A stack of two layers of electrons and holes

Fermions with the Coulomb interaction fill parallel planes, each with density 1/(πr_s²) and a neutralizing background in that plane, with no tunnelling. In Hartree units, we bound the ground-state energy per particle, ε, for d = 1.5, 3 and 8.

Layer | Height z | Charge | r_s | Flavours | Principal masses
1 | 0 | −1 | 8 | 6 | 0.5
2 | d | 1 | 8 | 2 | 2, 8

Bounds on ε are rounded outwards (lower ones down, upper ones up). Gaps and the trial's gain come from the printed numbers.

A layer with ν flavours has kinetic energy at least t = 1/(ν m r_s²), and its Fermi sea has the exchange energy −8/(3π√ν r_s), with m the masses' geometric mean and exchange reduced by the ellipse. From above, each layer is independently a sea, a polarized sea or a crystal (a polarized determinant of Gaussians on a triangular lattice). Let x be its share of the particles.

Layer | Share x | t | Exchange | Best state | Kinetic | Potential
1 | 1/2 | 0.00521 | −0.0433 | crystal | 0.03936 | −0.11459
2 | 1/2 | 0.00195 | −0.0728 | crystal | 0.01156 | −0.12662
So Σxt = 0.00358 and ε ≤ −0.0951.

From below (Onsager, Lieb–Narnhofer), smear each charge of layer i, and its background, over a ball of radius Rᵢ, and let zᵢⱼ be the layers' distances. By Newton's theorem that can only lower repulsion, and leaves attraction alone if Rᵢ + Rⱼ ≤ zᵢⱼ. The smeared energy is positive, once the self-energies 3x/(5R) are added. A sheet's potential is −2πn|z|, so unsmearing the backgrounds costs xᵢ⟨|zᵢⱼ + h − h′| − zᵢⱼ⟩/r_s,j² for each ordered pair of layers, h and h′ being heights in their balls. Within a layer that's 18xR/(35r_s²). For hollow shells 3/5 and 18/35 become 1/2 and 2/3.

d = 1.5 | 1 | 2
R | 0.75 | 0.75
R/r_s | 0.094 | 0.094
self-energy | 0.40000 | 0.40000
own background | 0.00301 | 0.00301
Opposite charges about touch for 1–2 (0.75 + 0.75 ≤ 1.5). No two layers' balls overlap. So ε ≥ 0.00358 − 0.80000 − 0.00602, which certifies −0.8025.

d = 3 | 1 | 2
R | 1.5 | 1.5
R/r_s | 0.19 | 0.19
self-energy | 0.20000 | 0.20000
own background | 0.00603 | 0.00603
Opposite charges about touch for 1–2 (1.5 + 1.5 ≤ 3). No two layers' balls overlap. So ε ≥ 0.00358 − 0.40000 − 0.01206, which certifies −0.4085.

d = 8 | 1 | 2
R | 4 | 4
R/r_s | 0.50 | 0.50
self-energy | 0.07500 | 0.07500
own background | 0.01607 | 0.01607
Opposite charges about touch for 1–2 (4 + 4 ≤ 8). No two layers' balls overlap. So ε ≥ 0.00358 − 0.15000 − 0.03214, which certifies −0.1786.

ε ≥ | d = 1.5 | d = 3 | d = 8
equal shells | −0.6709 (R = 0.75) | −0.3454 (R = 1.5) | −0.1631 (R = 4)
unequal shells | −0.6709 | −0.3454 | −0.1631
unequal balls | −0.8025 | −0.4085 | −0.1786
best gap/0.0987, the trial's gain over Σxt | 583% | 254% | 69%